Freezing one spin at a time: a lower bound for a 14-site piece of the square lattice in the Hubbard model

The sites, with one orbital each, lie on a square grid:

 1   2   3
 4   5   6   7   8
         9  10  11
        12  13  14

The 19 nearest-neighbour bonds are 1–2–3, 4–5–6–7–8, 9–10–11, 12–13–14, 1–4, 2–5, 3–6, 6–9, 7–10, 8–11, 9–12, 10–13 and 11–14. The Hamiltonian is H = −Σ tᵢⱼhᵢⱼ + U Σ nᵢ↑nᵢ↓, where hᵢⱼ = Σσ (c†ᵢσ cⱼσ + h.c.) hops along a bond. The hopping tᵢⱼ is −0.2 on the diagonals 1–5, 2–4, 2–6, 3–5, 3–7, 5–9, 6–10, 7–9, 7–11, 8–10, 9–13, 10–12, 10–14 and 11–13, and 1 on the other bonds, with U = 8.

We bound E₀, the lowest energy of this finite lattice model with 12 electrons, from below using only 14×14 matrices.

Bounds are rounded outwards (lower ones down, upper ones up), unless marked “about”. Gaps and percentages come from the printed numbers.

The one-electron levels are −2.493, −2.125, −1.452, −1.420, −0.860, −0.631, −0.392, −0.254, 0.107, 0.634, 1.413, 1.463, 2.619 and 3.391, so 12 free electrons close a shell below a gap of 0.239. Minimizing the one-body part and the interaction separately gives about −17.96. From above, the best determinant found, with Sᶻ = 2, gives −6.877 and a matrix-product state of bond dimension 200 gives E₀ ≤ −8.467, a correlation energy of 1.590.

Every multiplet has a state with six electrons of each spin. Write H = H↑ + H↓, where H↑ has the up spins' one-body terms and half of the interaction. The down electrons don't move in H↑ (a Falicov–Kimball model), so its minimum is found by freezing them on six sites, raising those by 4, and filling the lowest six levels. H↓ has the same minimum. There are 3,003 patterns, and all were bounded in interval arithmetic in 0.1 s. These are the lowest eight and the highest two. A bond is cut if just one of its ends holds a frozen electron.

frozen on | equivalent patterns | nearest-neighbour bonds cut | moving electrons there | energy ≥
{1, 3, 4, 5, 8, 12} | 1 | 9 | 0.27 | −5.6306
{1, 4, 7, 8, 9, 12} | 1 | 8 | 0.24 | −5.5540
{1, 2, 3, 4, 8, 12} | 1 | 7 | 0.22 | −5.5292
{2, 3, 4, 5, 8, 12} | 1 | 8 | 0.27 | −5.4718
{1, 4, 8, 12, 13, 14} | 1 | 7 | 0.21 | −5.4703
{1, 4, 8, 11, 12, 14} | 1 | 7 | 0.21 | −5.4695
{1, 2, 3, 5, 8, 12} | 1 | 8 | 0.26 | −5.4556
{1, 4, 9, 12, 13, 14} | 1 | 6 | 0.19 | −5.4476
{2, 5, 6, 10, 11, 13} | 1 | 12 | 0.43 | −4.0794
{2, 5, 6, 7, 9, 10} | 1 | 8 | 0.31 | −4.0665

With {1, 3, 4, 5, 8, 12} frozen, the filled levels are −2.246, −1.494, −0.673, −0.454, −0.404 and −0.359, and the next is 1.236. Before rounding, the filled levels add up to the table's first energy, so E₀ ≥ 2×(−5.6306) = −11.2612. That closes 71% of the distance from −17.96 to the upper bound and leaves 176% of the correlation energy.

Nothing yet makes the frozen and the moving electrons share one density, as the two spins do at Sᶻ = 0 in any multiplet. Adding Σ wᵢ(nᵢ↑ − nᵢ↓) to H↑ and subtracting it from H↓ leaves H unchanged, and keeps the halves mirror images. A moving electron now pays wᵢ and a frozen one −wᵢ. The table gives densities per spin and site for the pattern above, each rounded on its own, and tuned values of w, with w₁ = 0.

site | frozen | moving | trial state | w
1 | 1 | 0.04 | 0.44 | 0
2 | 0 | 0.88 | 0.43 | 0.1
3 | 1 | 0.06 | 0.42 | 0
4 | 1 | 0.003 | 0.46 | 0
5 | 1 | 0.06 | 0.44 | 0.12
6 | 0 | 0.69 | 0.39 | 0.15
7 | 0 | 0.71 | 0.43 | 0.1
8 | 1 | 0.06 | 0.43 | −0.01
9 | 0 | 0.72 | 0.42 | 0.1
10 | 0 | 0.65 | 0.44 | 0.2
11 | 0 | 0.73 | 0.44 | 0.1
12 | 1 | 0.06 | 0.42 | 0
13 | 0 | 0.73 | 0.42 | 0.1
14 | 0 | 0.62 | 0.43 | 0

lowest patterns now | bonds cut | filled levels' sum ≥ | Σw over the pattern | energy ≥
{2, 3, 4, 5, 6, 14} | 6 | −4.8086 | 0.37 | −5.1786
{5, 7, 9, 10, 11, 13} | 11 | −4.4575 | 0.72 | −5.1775
{1, 2, 3, 5, 6, 14} | 6 | −4.8061 | 0.37 | −5.1761
{3, 7, 10, 11, 12, 13} | 9 | −4.6743 | 0.5 | −5.1743
{3, 6, 9, 12, 13, 14} | 6 | −4.8225 | 0.35 | −5.1725
{1, 4, 7, 8, 9, 12} | 8 | −4.9816 | 0.19 | −5.1716

So E₀ ≥ 2×(−5.1786) = −10.3572, and the gap shrinks by 32%, to 119% of the correlation energy. For other U and electron numbers N the same steps give:

U | N | a lowest pattern at w = 0 | bonds cut | E₀ ≥ | with tuned w | E₀ ≤ (determinant)
−4 | 12 | {2, 4, 7, 9, 11, 13} | 17 | −34.195 | −33.930 | −31.381
0.5 | 12 | {7, 8, 9, 11, 12, 13} | 8 | −16.905 | −16.778 | −16.652
2 | 12 | {1, 5, 8, 10, 12, 14} | 15 | −14.570 | −14.237 | −12.836
4 | 12 | {1, 3, 4, 5, 8, 12} | 9 | −12.921 | −12.248 | −9.378
16 | 12 | {1, 2, 3, 4, 8, 12} | 7 | −10.088 | −9.359 | −6.064
8 | 6 | {1, 4, 14} | 4 | −11.417 | −10.962 | −8.981
8 | 8 | {1, 2, 3, 4} | 3 | −12.720 | −12.235 | −9.626
8 | 10 | {1, 2, 3, 4, 8} | 5 | −12.708 | −12.115 | −8.950
8 | 14 | {2, 4, 6, 8, 10, 12, 14} | 19 | −7.513 | −7.475 | −4.532
8 | 16 | {2, 4, 6, 8, 9, 11, 12, 14} | 13 | 5.338 | 5.555 | 9.157
8 | 18 | {4, 5, 6, 7, 8, 11, 12, 13, 14} | 8 | 18.716 | 18.971 | 22.910